Temple's inequality by Wick ordering in three dimensions

(a) A particle in three dimensions has H = −∇² + V with V = x²y²/10 + y²z²/2 + 2z⁴ + 4x² + y² + z² (ħ²/2m = 1). E₀ is its lowest energy. Enclose E₀ from the mean and variance of H in a Gaussian.
(b) As in (a), with V = x²y² + y²z²/2 + 2z⁴ + 4x² + y² + z².
(c) As in (a), with V = 2x²y² + y²z²/2 + 2z⁴ + 4x² + y² + z².

Bounds are rounded outwards (lower ones down, upper ones up), and energy variances are rounded up. Gaps and percentages come from the rounded numbers as printed.

(a) The ground state is unchanged by every reversal of coordinates that keeps V; let E₁ be the next such level. With V₀ = 4x² + y² + z²,
  V − V₀ = 2z⁴ + x²y²/10 + y²z²/2
V₀'s first such excited state is the one that grows as y² times its Gaussian, at 2 + 1 + 1 + 2 + 2 = 8, so E₁ ≥ 8 = ρ. If E₁ ≥ ρ, then (H − E₀)(H − ρ) ≥ 0, so a state of mean energy η < ρ and variance σ² gives Temple's bounds η − σ²/(ρ − η) ≤ E₀ ≤ η.

If a Gaussian φ² gives x the variance α, the Wick powers :x²: = x² − α, :x³: = x³ − 3αx and :x⁴: = x⁴ − 6αx² + 3α² are orthogonal, with ⟨(:xⁿ:)²⟩ = n!αⁿ. Mixed powers are their products. In them, the constant term of Hφ/φ is η and the rest gives σ².

Take φ = e^(−x² − y²/2 − z²), with variances (1/4, 1/2, 1/4). Then
  Hφ/φ = x²y²/10 + y²z²/2 + 2z⁴ − 3z² + 5
    = (1/10):x²y²: + (1/2):y²z²: + 2:z⁴: + (1/20):x²: + (3/20):y²: + (1/4):z²: + 47/10
  σ² = (1/10)²(1/16) + (1/2)²(1/16) + 2²(3/32) + (1/20)²(1/8) + (3/20)²(1/2) + (1/4)²(1/8) ≤ 0.411
with 91% of that from :z⁴:. So η = 47/10 and E₀ ≥ 47/10 − 0.411/(8 − 47/10) = 5033/1100 > 4.575.

So 4.575 ≤ E₀ ≤ 4.700, a gap of 2.7% of the zero-point energy. Numerically (uncertified) E₀ ≈ 4.6799. On the same scale the lower bound misses it by 2.2%, and the upper by 0.43%.

(b) With V₀ = 4x² + y² + z²,
  V − V₀ = 2z⁴ + x²y² + y²z²/2
V₀'s first such excited state is the one that grows as y² times its Gaussian, at 2 + 1 + 1 + 2 + 2 = 8, so E₁ ≥ 8 = ρ.

Take φ = e^(−x² − y²/2 − z²), with variances (1/4, 1/2, 1/4). Then
  Hφ/φ = x²y² + y²z²/2 + 2z⁴ − 3z² + 5
    = :x²y²: + (1/2):y²z²: + 2:z⁴: + (1/2):x²: + (3/8):y²: + (1/4):z²: + 77/16
  σ² = (1/16) + (1/2)²(1/16) + 2²(3/32) + (1/2)²(1/8) + (3/8)²(1/2) + (1/4)²(1/8) ≤ 0.563
with 67% of that from :z⁴:. So η = 77/16 and E₀ ≥ 77/16 − 0.563/(8 − 77/16) > 4.635.

Take φ = e^(−13x²/12 − 7y²/12 − 13z²/12), with variances (3/13, 3/7, 3/13). Then
  Hφ/φ = x²y² + y²z²/2 + 2z⁴ − 25x²/36 − 13y²/36 − 133z²/36 + 11/2
    = :x²y²: + (1/2):y²z²: + 2:z⁴: − (67/252):x²: − (7/468):y²: − (2329/3276):z²: + 3245/676
  σ² = (324/8281) + (1/2)²(324/8281) + 2²(1944/28561) + (67/252)²(18/169) + (7/468)²(18/49) + (2329/3276)²(18/169) ≤ 0.383
with 71% of that from :z⁴:. So η = 3245/676 and E₀ ≥ 3245/676 − 0.383/(8 − 3245/676) > 4.680.

So 4.680 ≤ E₀ ≤ 4.801, a gap of 2.5% of the zero-point energy. Numerically (uncertified) E₀ ≈ 4.7748. On the same scale the lower bounds 4.635 and 4.680 miss it by 2.9% and 2.0%, and the upper bounds 4.813 and 4.801 by 0.80% and 0.55%.

(c) With V₀ = 4x² + y² + z²,
  V − V₀ = 2z⁴ + 2x²y² + y²z²/2
V₀'s first such excited state is the one that grows as y² times its Gaussian, at 2 + 1 + 1 + 2 + 2 = 8, so E₁ ≥ 8 = ρ.

Take φ = e^(−x² − y²/2 − z²), with variances (1/4, 1/2, 1/4). Then
  Hφ/φ = 2x²y² + y²z²/2 + 2z⁴ − 3z² + 5
    = 2:x²y²: + (1/2):y²z²: + 2:z⁴: + :x²: + (5/8):y²: + (1/4):z²: + 79/16
  σ² = 2²(1/16) + (1/2)²(1/16) + 2²(3/32) + (1/8) + (5/8)²(1/2) + (1/4)²(1/8) ≤ 0.969
with 39% of that from :z⁴:. So η = 79/16 and E₀ ≥ 79/16 − 0.969/(8 − 79/16) > 4.621.

Take φ = e^(−9x²/8 − 5y²/8 − z²), with variances (2/9, 2/5, 1/4). Then
  Hφ/φ = 2x²y² + y²z²/2 + 2z⁴ − 17x²/16 − 9y²/16 − 3z² + 11/2
    = 2:x²y²: + (1/2):y²z²: + 2:z⁴: − (21/80):x²: + (1/144):y²: + (1/5):z²: + 587/120
  σ² = 2²(64/2025) + (1/2)²(1/25) + 2²(3/32) + (21/80)²(8/81) + (1/144)²(8/25) + (1/5)²(1/8) ≤ 0.524
with 72% of that from :z⁴:. So η = 587/120 and E₀ ≥ 587/120 − 0.524/(8 − 587/120) > 4.723.

So 4.723 ≤ E₀ ≤ 4.892, a gap of 3.5% of the zero-point energy. Numerically (uncertified) E₀ ≈ 4.8654. On the same scale the lower bounds 4.621 and 4.723 miss it by 5.0% and 2.9%, and the upper bounds 4.938 and 4.892 by 1.5% and 0.55%.